Mean-field theory and entanglement in the transverse-field Ising model on a triangle with three tails

Each site has a spin ½ with Pauli matrices X, Y, Z, and a string is a product of these. Is the lowest energy of a product of single-site states also a lower bound on the lowest eigenvalue E₀?
  (a) H = Z₁Z₂ + Z₁Z₃ − Z₁Z₄ + Z₂Z₃ − Z₂Z₅ − Z₃Z₆ − X₁ − X₂ − X₃ − X₄ − X₅ − X₆
  (b) H = Z₁Z₂ + Z₁Z₃ + Z₁Z₄ + 2Z₂Z₃ + Z₂Z₅ + Z₃Z₆ − 3X₁ − X₂ − 4X₃ − 4X₄ − X₅ − X₆

Bounds are rounded outwards (lower ones down, upper ones up). Percentages come from the rounded numbers as printed.

(a) Such a product, with Bloch vectors (xᵢ, yᵢ, zᵢ), has the energy E = z₁z₂ + z₁z₃ − z₁z₄ + z₂z₃ − z₂z₅ − z₃z₆ − x₁ − x₂ − x₃ − x₄ − x₅ − x₆. Each vector has length at most 1, so with one Lagrange multiplier for each site,
  L = 2(x₁² + z₁²) + 2(x₂² + z₂²) + 2(x₃² + z₃²) + (4/3)(x₄² + z₄²) + (4/3)(x₅² + z₅²) + (4/3)(x₆² + z₆²) ≤ 10,
and completing the squares gives
  2E + L + 15/4 = (1/2)(2x₁ − 1)² + (1/2)(2x₂ − 1)² + (1/2)(2x₃ − 1)² + (1/12)(4x₄ − 3)² + (1/12)(4x₅ − 3)² + (1/12)(4x₆ − 3)² + (1/12)(−3z₁ + 4z₄)² + (1/12)(−3z₂ + 4z₅)² + (1/12)(−3z₃ + 4z₆)² + (1/20)(5z₁ + 4z₂ + 4z₃)² + (1/180)(9z₂ + 4z₃)² + (13/36)z₃².
So every product of single-site states, and every mixture of them, has E ≥ −(10 + 15/4)/2 = −55/8 = −6.875.

Now allow entanglement, and start from the state with X₁ = X₂ = X₃ = X₄ = X₅ = X₆ = 1. With c = cos θ and s = sin θ, U = exp(iθG/2) has U†PU = cP + i·sPG if P anticommutes with G. Apply U in turn for
  G = Z₂Y₃, c₁ = 15/17, s₁ = −8/17
  G = Z₃Y₆, c₂ = 15/17, s₂ = 8/17
  G = Z₂Y₅, c₃ = 15/17, s₃ = 8/17
  G = Z₁Y₄, c₄ = 15/17, s₄ = 8/17
Only products of the fixed strings have nonzero means in the starting state, so ⟨Z₁Z₂⟩ = ⟨Z₁Z₃⟩ = 0, ⟨Z₁Z₄⟩ = s₄ = 8/17, ⟨Z₂Z₃⟩ = s₁ = −8/17, ⟨Z₂Z₅⟩ = s₃ = 8/17, ⟨Z₃Z₆⟩ = s₂ = 8/17, ⟨X₁⟩ = ⟨X₄⟩ = c₄ = 15/17, ⟨X₂⟩ = c₁c₃ = 225/289, ⟨X₃⟩ = c₁c₂ = 225/289, ⟨X₅⟩ = c₃ = 15/17, ⟨X₆⟩ = c₂ = 15/17. This gives ⟨H⟩ = −8/17 − 8/17 − 8/17 − 8/17 − 15/17 − 225/289 − 225/289 − 15/17 − 15/17 − 15/17 = −2014/289 ≤ −6.9688. That is 1.4% deeper than the bound on products. So mean-field theory gives no lower bound, and every ground state is entangled.

On any set of mutually anticommuting strings P, Σ⟨P⟩² ≤ 1, because the operator Σ⟨P⟩P has the mean Σ⟨P⟩² and squares to that same number. These inequalities can be added with weights. The weighted sets
  1 × {Z₁Z₂, X₁}
  1 × {Z₁Z₃, X₃}
  1 × {Z₂Z₃, X₂}
  1 × {Z₁Z₄, X₄}
  1 × {Z₂Z₅, X₅}
  1 × {Z₃Z₆, X₆}
add up to ⟨Z₁Z₂⟩² + ⟨Z₁Z₃⟩² + ⟨Z₁Z₄⟩² + ⟨Z₂Z₃⟩² + ⟨Z₂Z₅⟩² + ⟨Z₃Z₆⟩² + ⟨X₁⟩² + ⟨X₂⟩² + ⟨X₃⟩² + ⟨X₄⟩² + ⟨X₅⟩² + ⟨X₆⟩² ≤ 6. By Cauchy–Schwarz, with each squared coupling divided by its coefficient in that sum,
  ⟨H⟩² ≤ 6·(1 + 1 + 1 + 1 + 1 + 1 + 1 + 1 + 1 + 1 + 1 + 1) = 72,
so all states have ⟨H⟩ ≥ −6√2 ≥ −8.4853.

Hence −8.4853 ≤ E₀ ≤ −6.9688, a gap of 22% of the trial energy's depth below the spectrum's mean (at 0). Numerically (uncertified) E₀ ≈ −7.2268, so the lower bound has 83% of the slack.

(b) Here E = z₁z₂ + z₁z₃ + z₁z₄ + 2z₂z₃ + z₂z₅ + z₃z₆ − 3x₁ − x₂ − 4x₃ − 4x₄ − x₅ − x₆. With
  L = (7/2)(x₁² + z₁²) + 2(x₂² + z₂²) + (9/2)(x₃² + z₃²) + (9/2)(x₄² + z₄²) + (3/2)(x₅² + z₅²) + (3/2)(x₆² + z₆²) ≤ 35/2,
we have
  2E + L + 1451/126 = (1/2)(2x₂ − 1)² + (1/6)(3x₅ − 2)² + (1/6)(3x₆ − 2)² + (1/6)(2z₂ + 3z₅)² + (1/6)(2z₃ + 3z₆)² + (1/14)(7x₁ − 6)² + (1/18)(9x₃ − 8)² + (1/18)(9x₄ − 8)² + (1/18)(2z₁ + 9z₄)² + (1/12)(3z₁ + 4z₂ + 6z₃)² + (1/30)(−3z₁ + 5z₃)² + (401/180)z₁².
So every product of single-site states has E ≥ −(35/2 + 1451/126)/2 = −914/63 ≥ −14.5080.

Now allow entanglement, and take these blocks side by side (unnormalized, with Z = 1 on ↑):
  5|↑↑⟩ + 6|↑↓⟩ + 6|↓↑⟩ + 5|↓↓⟩ on sites 1 and 4, with ⟨X₁⟩ = ⟨X₄⟩ = 60/61, ⟨Z₁⟩ = 0, ⟨Z₁Z₄⟩ = −11/61
  2|↑↑↑⟩ + 3|↑↑↓⟩ + 3|↑↓↑⟩ + 5|↑↓↓⟩ + 5|↓↑↑⟩ + 3|↓↑↓⟩ + 3|↓↓↑⟩ + 2|↓↓↓⟩ on sites 2, 3 and 5, with ⟨X₂⟩ = 38/47, ⟨Z₂⟩ = ⟨Z₃⟩ = 0, ⟨X₃⟩ = ⟨X₅⟩ = 42/47, ⟨Z₂Z₃⟩ = ⟨Z₂Z₅⟩ = −21/47
  |↑⟩ + |↓⟩ on site 6, with ⟨X₆⟩ = 1, ⟨Z₆⟩ = 0
A term's mean is the product of its parts' means in the blocks. This gives ⟨H⟩ = −11/61 + 2·(−21/47) − 21/47 − 3·(60/61) − 38/47 − 4·(42/47) − 4·(60/61) − 42/47 − 1 ≤ −14.6825. That is 1.2% deeper than the bound on products, so the ground state is entangled.

The weighted sets
  3 × {Z₁Z₂, X₁}
  3 × {Z₁Z₃, X₁}
  1 × {Z₁Z₃, X₃}
  1 × {Z₂Z₃, X₂}
  6 × {Z₂Z₃, X₃}
  7 × {Z₁Z₄, X₄}
  1 × {Z₂Z₅, X₂}
  2 × {Z₂Z₅, X₅}
  1 × {Z₃Z₆, X₃}
  2 × {Z₃Z₆, X₆}
add up to 3⟨Z₁Z₂⟩² + 4⟨Z₁Z₃⟩² + 7⟨Z₁Z₄⟩² + 7⟨Z₂Z₃⟩² + 3⟨Z₂Z₅⟩² + 3⟨Z₃Z₆⟩² + 6⟨X₁⟩² + 2⟨X₂⟩² + 8⟨X₃⟩² + 7⟨X₄⟩² + 2⟨X₅⟩² + 2⟨X₆⟩² ≤ 27. By Cauchy–Schwarz,
  ⟨H⟩² ≤ 27·(1/3 + 1/4 + 1/7 + 4/7 + 1/3 + 1/3 + 9/6 + 1/2 + 16/8 + 16/7 + 1/2 + 1/2) = 999/4,
so all states have ⟨H⟩ ≥ −3√111/2 ≥ −15.8035.

Hence −15.8035 ≤ E₀ ≤ −14.6825, a gap of 7.6% of the trial energy's depth below the spectrum's mean (at 0). Numerically E₀ ≈ −14.9331, so the lower bound has 78% of the slack.